A two-electron ZnO quantum dot in a magnetic field

Two electrons move in a continuous plane with ħω₀ = 1 meV of parabolic confinement and a perpendicular field of 0.6 T. ZnO is modelled by one band with m* = 0.3, dielectric constant 8.5 and |g*| = 2, taking 1 hartree = 27211.4 meV and μ_B = 0.057884 meV/T as exact. Is the ground state a singlet or a triplet?

Bounds on ε, on energies and on the fields at which levels change order are rounded outwards (lower ones down, upper ones up). Percentages come from the printed bounds.

In meV, ½ħω_c = 0.057884 × 0.6/0.3 = 0.11576800, ħω = √(1² + 0.11576800²) = 1.0066788, and the effective hartree is 27211.4 × 0.3/8.5² = 112.98851. So the relative motion is p² + r²/4 + λ/r with λ = √(112.98851/1.0066788) = 10.594286. If λ/r raises its lowest level of angular momentum m by ε, the energy is 1.0066788(2 + m + ε) − 0.11576800m, less 2 × 0.057884 × 0.6 = 0.06946080 for the triplets of odd m. Only m ≥ 0 can win.

In the free state, Bazley gives ε ≥ min(λ/⟨r⟩, 2), and first order ε ≤ λ⟨r⟩/(2m + 1). The tangent 1/r ≥ 3/2a − r²/2a³ leaves an oscillator.
m | ⟨r⟩ | Bazley | a | tangent | first order
0 | √(π/2) | 2.000 | 2.8 | 5.675510 + 1(√0.034777 − 1), so 4.861 | 13.278
1 | (3/2)√(π/2) | 2.000 | 3 | 5.29714 + 2(√0.21524 − 1), so 4.225 | 6.639
2 | (15/8)√(π/2) | 2.000 | 3.2 | 4.9661 + 3(√0.3534 − 1), so 3.749 | 4.980

Now let f be that state times n powers of r. Rayleigh–Ritz gives upper bounds, and the inner projection λ/r ≥ λ|g⟩⟨g|r|g⟩⁻¹⟨g|, on the functions g = (free Hamiltonian − energy)f, gives lower ones.
m | at λ = 0 | simple bounds | n = 8
0 | 2.013 | [6.906, 15.381] | [7.65146, 7.65147]
1 | 2.835 | [7.088, 9.519] | [7.60603, 7.60604]
2 | 3.795 | [7.569, 8.809] | [7.94002, 7.94003]
The tangent at a = 3.4 puts m = 3 above 8.028 even with the Zeeman term, and rises by about 0.57 for each further m. So the ground state is the m = 1 triplet, with the m = 0 singlet 0.04542 to 0.04544 meV higher. Of the listed m, the simple bounds would leave m = 0, 1 and 2 open.

The first five m have these energies at other fields, where a higher m may lie lower.
B (T) | ħω | λ | m = 0 | m = 1 | m = 2 | m = 3 | m = 4
0 | √(1 + 0²) = 1.000 | 10.63 | [7.613, 7.614] | [7.752, 7.753] | [8.129, 8.130] | [8.674, 8.675] | [9.330, 9.331]
0.15 | √(1 + 0.02894²) = 1.000 | 10.63 | [7.615, 7.616] | [7.708, 7.709] | [8.073, 8.074] | [8.572, 8.573] | [9.218, 9.219]
0.3 | √(1 + 0.05788²) = 1.002 | 10.62 | [7.623, 7.624] | [7.669, 7.670] | [8.023, 8.024] | [8.477, 8.478] | [9.112, 9.113]
0.9 | √(1 + 0.1737²) = 1.015 | 10.55 | [7.698, 7.699] | [7.562, 7.563] | [7.876, 7.877] | [8.153, 8.154] | [8.752, 8.753]
1.2 | √(1 + 0.2315²) = 1.026 | 10.49 | [7.763, 7.764] | [7.536, 7.537] | [7.833, 7.834] | [8.026, 8.027] | [8.610, 8.611]
1.8 | √(1 + 0.3473²) = 1.059 | 10.33 | [7.944, 7.945] | [7.538, 7.539] | [7.805, 7.806] | [7.833, 7.834] | [8.396, 8.397]

These selected pairs of levels provably change order:
m | n | between (T) | width/upper end | time
0 and 1 | 2 | not resolved | – | –
0 and 1 | 3 | not resolved | – | –
0 and 1 | 4 | 0.400 and 0.465 | 14% | 0.29 s
0 and 1 | 6 | 0.45107 and 0.45109 | 0.0044% | 0.21 s
1 and 3 | 8 | 2.80282 and 2.80283 | 0.00036% | 0.24 s